How low can the lattice energy of rigid-ion Na₃TeF be, over all crystal structures?

Ions are modelled as classical hard spheres with central point charges: Na⁺ of radius 1 Å, Te²⁻ of radius 2.2 Å and F⁻ of radius 1.35 Å. Two ions that don't overlap have the energy Z_i Z_j/r, with r in Å, so the unit is e²/(4πε₀ Å), about 14.4 eV. The radii only define a model, which needn't reproduce a real compound. Bound E₀, the infimum of the Ewald energy per formula unit over all periodic arrangements with the composition Na₃TeF, at any density and with any cell.

Bounds are rounded outwards (lower ones down, upper ones up), and the separate crystals' energies up. Gaps come from the printed bounds, as does the final percentage saved, which is rounded up.

Onsager spreads each charge over its ion's surface. By Newton's theorem no pair energy changes, and the total with the self-energies Z²/(2R) is a nonnegative field energy. So E₀ ≥ −(3/1 + 4/2.2 + 1/1.35)/2 ≈ −(3 + 1.8182 + 0.7407)/2 ≥ −2.780. Shells of like sign may overlap, since that only lowers their repulsion. So the cations' shells can grow by δ if the anions' shrink by δ. The best δ solves 3/(1 + δ)² = 4/(2.2 − δ)² + 1/(1.35 − δ)², and δ = 0.26 gives E₀ ≥ −(3/1.26 + 4/1.94 + 1/1.09)/2 ≈ −(2.381 + 2.0619 + 0.9174)/2 ≥ −2.681.

The contact distances are Na–Na 2, Na–Te 3.2, Na–F 2.35, Te–Te 4.4, Te–F 3.55, F–F 2.7, and the radius ratios are 0.45 and 0.74. Each structure type (or its antitype) below has its free parameters tuned within a range and is shrunk until ions touch. Only the nearest shells are listed.
type | Te around Na | F around Na | touching, to 0.5% | volume (Å³) | E, at most
BaNiO₃ (c/a = 0.84) | 4 at 3.20–3.23, 1 at 5.46 | 2 at 2.35, 2 at 4.49 | Na–Te, Na–F, F–F | 95.7 | −2.3523
tilted perovskite (c/a = 2.58) | 1 at 3.20, 1 at 3.33 | 2 at 2.35, 2 at 5.14 | Na–Te, Na–F | 104 | −2.3252
cubic perovskite | 4 at 3.32, 8 at 5.76 | 2 at 2.35, 8 at 5.25 | Na–F | 104 | −2.3229
ilmenite (c/a = 2.64) | 2 at 3.20, 1 at 4.25 | 1 at 2.35, 1 at 2.71 | Na–Te, Na–F, Te–Te | 139 | −2.1375
The first is P6₃/mmc with a = 6.398 and c/a = 0.844, Te at (1/3, 2/3, 3/4), F at (0, 0, 0), Na at (0.174, 0.348, 1/4). Separate crystals, Na₂Te (fluorite type, −1.5746) + NaF (CsCl type, −0.7500), give −2.3246.
The BaNiO₃ type lies 0.3287 above the better smearing bound. No shells overlap in it, so all of that is field energy.

More generally, replace each pair energy by a smooth h_ij(r) that is no larger beyond contact. If the matrix of Fourier transforms ĥ_ij(k) is positive semidefinite, the sum of h over all pairs and self-pairs is a sum of squares over k, so E₀ ≥ −[3h_NaNa(0) + h_TeTe(0) + h_FF(0)]/2. A semidefinite program takes h_ij as a Gaussian-smoothed pair energy plus a polynomial in r² times a Gaussian, and interval arithmetic verifies it. Its dual is the relaxed optimum, a set of neighbour shells (uncertified, and counted only above 0.02 neighbours) that no crystal need have. Gaps are relative to the best lattice energy found.
method | Te touching Na | F touching Na | h_NaNa(0), h_TeTe(0), h_FF(0) | lower bound | gap | seconds (per Gaussian width)
ionic radii | – | – | 1.000, 1.818, 0.741 | −2.780 | 18% | –
shifted radii | – | – | 0.794, 2.062, 0.917 | −2.681 | 14% | –
degree 3 | 3.61 | 3.74 | 0.688, 1.972, 0.932 | −2.484 | 5.6% | 1.5
degree 7 | 3.44 | 2.86 | 0.7130, 1.8593, 0.8215 | −2.4099 | 2.4% | 2.4
degree 15 | 3.42 | 2.81 | 0.7088, 1.8590, 0.8222 | −2.4038 | 2.2% | 4.2
degree 23 | 3.43 | 2.8 | 0.7085, 1.8593, 0.8223 | −2.4036 | 2.2% | 6.6
So −2.4036 ≤ E₀ ≤ −2.3523.

nearest shells | relaxed optimum | BaNiO₃ type
Na around Na | 9.85 at 3.29, 12.5 at 4.98 | 2 at 3.06, 6 at 3.32–3.34
Te around Na | 3.43 at 3.20, 8.5 at 5.68 | 4 at 3.20–3.23, 1 at 5.46
F around Na | 2.8 at 2.35, 7.8 at 4.69 | 2 at 2.35, 2 at 4.49
Te around Te | 4.76 at 4.94, 6.42 at 6.48 | 6 at 4.58, 2 at 5.40
F around Te | 7.59 at 3.87, 5.62 at 5.45 | 6 at 3.93, 6 at 5.48
F around F | 3.28 at 2.81, 6.31 at 4.46 | 2 at 2.70, 2 at 5.40
Without the hard cores between like charges, the gap grows by less than a hundredth of itself.

So forming Na₃TeF from the separate crystals above can save at most 3.4% of their lattice energy.